Certifying the spin gap of a triangular prism in the extended Hubbard model

The six sites have one orbital each, and the nine bonds are 1–2–3, 4–5–6, 1–3, 1–4, 2–5, 3–6 and 4–6. The Hamiltonian is H = −t Σ hᵢⱼ + U Σ nᵢ↑nᵢ↓ + V Σ (nᵢ − 1)(nⱼ − 1), where hᵢⱼ = Σσ (c†ᵢσ cⱼσ + h.c.) hops along a bond. Here t = 1, U = 3 and V = 0.5 on the bonds, so energies are in units of t.

For seven electrons in this finite lattice model, E(S) is the lowest energy with total spin S. Which spin lies lowest, and by how much?

Bounds are rounded outwards (lower ones down, upper ones up, after a tiny safety margin that can shift even round values). Gaps and percentages come from the rounded numbers.

The one-electron levels are −3, −1, 0 (twice) and 2 (twice), so seven free electrons leave an open shell, with three in the two orbitals at 0. That level is spanned by |1⟩ − |2⟩ + |4⟩ − |5⟩ and |1⟩ − |3⟩ + |4⟩ − |6⟩.

S | multiplets | free electrons | E(S) ≤ (numerical eigenvector)
1/2 | 210 | −8.00 | −2.958
3/2 | 84 | −6.00 | −1.688
5/2 | 6 | −3.00 | 0.001

The trial states suggest Δ = E(3/2) − E(1/2) ≈ 1.270, but a positive lower bound on Δ needs a lower bound on E(3/2) above −2.958. We minimize ⟨H⟩ over moments for which ⟨A†B⟩ is a positive semidefinite matrix, and verify the dual solution in interval arithmetic. The sector enters as ⟨A†Z⟩ = 0 for Z = Σnᵢ − 7 and the total Sᶻ − S and S⁺, which annihilate a multiplet's top state. Operators that lead to an impossible sector are set to annihilate the state. Moments are averaged over the 12 permutations of the sites that preserve H. Rung 0 draws A and B from 1, cᵢσ, nᵢ, nᵢ↑nᵢ↓, cᵢ↑cᵢ↓ and the spins Sᵢ, and each later rung adds a family, all together with adjoints, spin-rotated images and i ↔ j.

rung | added | moments | seconds | E(1/2) ≥ | E(3/2) ≥ | Δ ≥ | Δ ≤
0 | – | 33 and 33 | 0.08 | −5.292 | −3.292 | −0.334 | 3.604
1 | nᵢ↓cᵢ↑ on the 6 sites | 45 and 45 | 0.08 | −4.056 | −2.641 | 0.317 | 2.368
2 | c†c and cc on all 15 pairs (the D, Q and G conditions) | 135 and 135 | 0.3 | −3.137 | −1.701 | 1.257 | 1.449
3 | Sᶻᵢcⱼ↑ + S⁻ᵢcⱼ↓ on the 9 bonds | 174 and 174 | 0.5 | −3.125 | −1.699 | 1.259 | 1.437
4 | nᵢcⱼ↑ on the 9 bonds | 239 and 239 | 0.8 | −3.098 | −1.698 | 1.260 | 1.410
5 | c†ⱼ↓cᵢ↑cᵢ↓ on the 9 bonds | 326 and 326 | 1.4 | −3.066 | −1.696 | 1.262 | 1.378
6 | Sᶻᵢcₖ↑ + S⁻ᵢcₖ↓ on the 6 pairs i, k two bonds apart | 388 and 388 | 2.3 | −3.035 | −1.696 | 1.262 | 1.347
7 | the spin-½ parts of c†cc, one factor per site, on the 14 connected triples | 713 and 713 | 24 | −2.973 | −1.689 | 1.269 | 1.285

Rung 1 is the first to prove Δ > 0, and the last bracket is 1.3% as wide as the expected gap. For the other spins, a certified diagonalization gives E(5/2) ≥ −0.001. So the ground state is a doublet, and these bounds put every other spin at least 1.269 higher. Here the sectors are small enough for verified Cholesky factorizations of H − E. With the numerical eigenvectors they give −2.9582 ≤ E(1/2) ≤ −2.9581 and −1.6881 ≤ E(3/2) ≤ −1.6880, so 1.2700 ≤ Δ ≤ 1.2702. The differences of each rung's two lower bounds, 1.415, 1.436, 1.426, 1.400, 1.370, 1.339 and 1.284 from rung 1 on, are only estimates. At rung 7, a rotation-invariant mixture with only ⟨S²⟩ ≥ 15/4 has 299 moments and gives E(3/2) ≥ −1.916, a loss of 0.227. Keeping Sᶻ = 3/2 but dropping the condition on S⁺ gives −1.689, with no loss at these digits.

Some uncertified moments at rung 7, beside the symmetry-averaged trial states', are:

moment | S = 1/2, optimum | S = 1/2, trial | S = 3/2, optimum | S = 3/2, trial
⟨Sᶻ₁⟩ | 0.083 | 0.083 | 0.250 | 0.250
⟨h₁₂⟩ | 0.781 | 0.784 | 0.778 | 0.779
⟨h₁₄⟩ | 0.926 | 0.930 | 0.328 | 0.328
electrons per orbital at −3.000 | 1.972 | 1.973 | 1.963 | 1.963
electrons per orbital at −1.000 | 1.923 | 1.929 | 1.927 | 1.928
electrons per orbital at 0.000 | 1.458 | 1.461 | 1.015 | 1.014
electrons per orbital at 2.000 | 0.094 | 0.088 | 0.540 | 0.540

For other values of V the first rungs give these lower bounds on Δ.

V | E(1/2) ≤ | E(3/2) ≤ | difference | rung 1 | rung 2 | rung 3 | rung 4 | rung 5 | rung 6 | rung 7
0 | −2.668 | −1.480 | 1.188 | 0.480 | 1.174 | 1.174 | 1.175 | 1.181 | 1.182 | 1.187
0.375 | −2.879 | −1.631 | 1.248 | 0.355 | 1.236 | 1.236 | 1.237 | 1.239 | 1.240 | 1.247
0.75 | −3.131 | −1.810 | 1.321 | 0.252 | 1.303 | 1.308 | 1.311 | 1.311 | 1.311 | 1.319
1.5 | −3.816 | −2.274 | 1.542 | −0.060 | 1.518 | 1.524 | 1.528 | 1.528 | 1.528 | 1.540
3 | −6.904 | −3.735 | 3.169 | −0.501 | 3.081 | 3.081 | 3.082 | 3.087 | 3.097 | 3.160